A band-filling lower bound for the infinite-U Hubbard model on the triangular tube at n = 2/3

Spin-½ electrons move on an infinite one-dimensional lattice with sites A, B and C in each cell, and the operators c are projected so that no site is doubly occupied. Each cell's bonds, with the far end's cell offset in brackets, are of two types:
  α (legs): A–A(1), B–B(1), C–C(1)
  β (rungs): A–B, A–C, B–C
Each site has four bonds.

  H = −Σ_bonds t T_ij,

with T_ij = Σ_σ (c†_iσ c_jσ + h.c.) and n_i = n_i↑ + n_i↓. Here t = −1. There are n = 2/3 electrons per site, or 2 per cell, and e is the ground-state energy per site. How well does Pauli's principle for the projected operators bound e?

Bounds are rounded outwards (lower ones down, upper ones up), and a tiny safety margin can shift even round values. Gaps and percentages come from the printed numbers.

All sites are equivalent, so a ground state averaged over lattice symmetries and spin rotations has ⟨n_iσ⟩ = 1/3. The projected operators obey {c_iσ, c†_jσ} = δ_ij (1 − n_i,−σ), so a level ε of the hopping matrix holds at most 2/3 of an electron of each spin. For any μ,
  e ≥ (2/3)μ + 2 avg f(ε), with f = min(0, τ) and τ = (2/3)(ε − μ),
where avg is the mean over the levels.

At wave number k the levels solve ε³ − (6 cos k)ε² + (3 + 6 cos 2k)ε − 2 − 2 cos 3k = 0. Let w sum the products of t over the walks of j steps from A to each site. By j:
    1: −1 on A(−1), B, C, A(1). Σw² = 4.
    2: 4 on A; 2 on B(−1), C(−1), B(1), C(1); 1 on A(−2), B, C, A(2). Σw² = 36.
    3: −9 on A(−1), B, C, A(1); −3 on B(−2), C(−2), B(−1), C(−1), B(1), C(1), B(2), C(2); −2 on A; −1 on A(−3), A(3). Σw² = 402.
    4: 36 on A; 24 on B(−1), C(−1), B(1), C(1); 17 on B, C; 16 on A(−2), A(2); 8 on A(−1), A(1); 6 on B(−2), C(−2), B(2), C(2); 4 on B(−3), C(−3), B(3), C(3); 1 on A(−4), A(4). Σw² = 5028.
    5: −101 on B, C; −100 on A(−1), A(1); −55 on 4 sites; −50 on 5 sites including the start; −25 on A(−3), A(3); −20 on A(−2), A(2); −10 on 4 sites; −5 on 4 sites; −1 on A(−5), A(5). Σw² = 67554.
    6: 402 on A; 306 on 4 sites; 261 on B, C; 225 on A(−2), A(2); 180 on A(−1), A(1); 135 on 4 sites; 90 on 4 sites; 40 on A(−3), A(3); 36 on A(−4), A(4); 15 on 4 sites; 6 on 4 sites; 1 on A(−6), A(6). Σw² = 950578.
The moment M_j = avg ε^j is (−1)^j w at the start, and M_2j = Σw². These and longer walks give M_1 = 0, M_2 = 4, M_3 = 2, M_4 = 36, M_5 = 50, M_6 = 402, M_7 = 882 and M_8 = 5028.

A site's |t| add up to 4, so x = ε/4 lies in [−1, 1], and any polynomial p(x) ≤ f there gives a bound. It suffices that p ≤ 0 and p ≤ τ, which exact root isolation confirms. The mean of x^j is M_j/4^j, shown rounded where it is long.
  μ = 0: τ = (2/3)ε, p = −1.334x² + 1.333x − 0.334, and 0 + 2(−0.334 − 1.334 × 0.25) gives e ≥ −1.3350.
  μ = −0.1: τ = (2/3)ε + 1/15, p = 0.92x⁴ + 0.063x³ − 2.018x² + 1.237x − 0.203, and −1/15 + 2(−0.203 − 2.018 × 0.25 + 0.063 × 0.03125 + 0.92 × 0.14063) gives e ≥ −1.2190.
  μ = 0.1: τ = (2/3)ε − 1/15, p = −2.867x⁶ + 1.155x⁵ + 4.459x⁴ − 0.964x³ − 3.168x² + 1.522x − 0.186, and 1/15 + 2(−0.186 − 3.168 × 0.25 − 0.964 × 0.03125 + 4.459 × 0.14063 + 1.155 × 25/512 − 2.867 × 0.098145) gives e ≥ −1.1455.
For the last, with each entry rounded from its exact value:
ε | τ | f | p
−4 | −2.733 | −2.733 | −3.475
−3 | −2.067 | −2.067 | −2.076
−2 | −1.400 | −1.400 | −1.421
−1 | −0.733 | −0.733 | −0.734
0 | −0.067 | −0.067 | −0.186
1 | 0.600 | 0 | −0.001
2 | 1.267 | 0 | −0.068
3 | 1.933 | 0 | −0.059
4 | 2.600 | 0 | −0.049

Upper bounds come from trial states. Uncorrelated sites, filled at random, have energy 0. A Fermi sea with one fixed spin direction on each site (a net spin of 0.33 per site) gives e ≤ −0.7310. Matrix-product states of bond dimension 16, 40 and 100 give e ≤ −0.8226, −0.8336 and −0.8375. A gap is the distance from a lower bound to −0.8375, relative to the energy 0.8375 gained over the uncorrelated sites.

Higher degrees use longer walks:
highest degree allowed | μ | lower bound | gap | seconds
2 | 0 | −1.3350 | 59% | 0.1
4 | −0.1 | −1.2190 | 46% | <0.1
6 | 0.1 | −1.1455 | 37% | 0.1
8 | 0.07 | −1.1268 | 35% | 0.2
12 | 0.15 | −1.1049 | 32% | 0.2
16 | 0.17 | −1.0966 | 31% | 0.3
24 | 0.16 | −1.0887 | 30% | 0.8

Without the projection, the degree-24 bound on the free band is −1.5215, a gap of 82%. The table's last row closes 63% of that.

Anderson's bound instead spreads one cell of H − μN over equivalent terms of an operator h on the sites A0 B0 A1 B1 C1 A2, numbered from 1, and takes its lowest level over all particle numbers. Sites are named by position, so B1 is site B of cell 1. The best weights, at μ = 1.25, round to
  h = 1.21 T_13 + 0.72 T_24 + 1.07 T_36 + 0.18 T_12 + 1.49 T_34 + 0.94 T_35 + 0.39 T_45 − 0.53 n_1 − 0.42 n_2 − 1.85 n_3 − 0.74 n_4 + 0.08 n_5 − 0.29 n_6.
With 0, 1, 2, … electrons the lowest levels are about 0.00, −3.64, −4.89, −5.40, −5.447, −5.35, −3.75. The proved minimum gives e ≥ [−5.4467 + 1.25 × 2]/3 ≥ −0.9823. A separate certificate, not shown, has less rounded coefficients, and its own minimum over all particle numbers gives −0.9822.
Below, n varies, and new upper bounds are from mean-field states.
n | no projection | degree 24 | cluster | upper bound
1/8 | −0.3725 | −0.3720 | −0.3751 | −0.3607
1/4 | −0.7242 | −0.7154 | −0.7501 | −0.6421
1/2 | −1.2890 | −1.1411 | −1.0764 | −0.8091
2/3 | −1.5215 | −1.0887 | −0.9822 | −0.8375
3/4 | −1.5893 | −0.9772 | −0.8402 | −0.6558
7/8 | −1.6335 | −0.7114 | −0.5001 | −0.4460
The cluster beats the degree-24 bound at n = 1/2, 2/3, 3/4 and 7/8.

Result: −0.9822 ≤ e ≤ −0.8375, a gap of 17%. The lower bound comes from the separate certificate for the cluster. The best mean-field energy found, −0.7310, is too high by 0.1065 to 0.2512.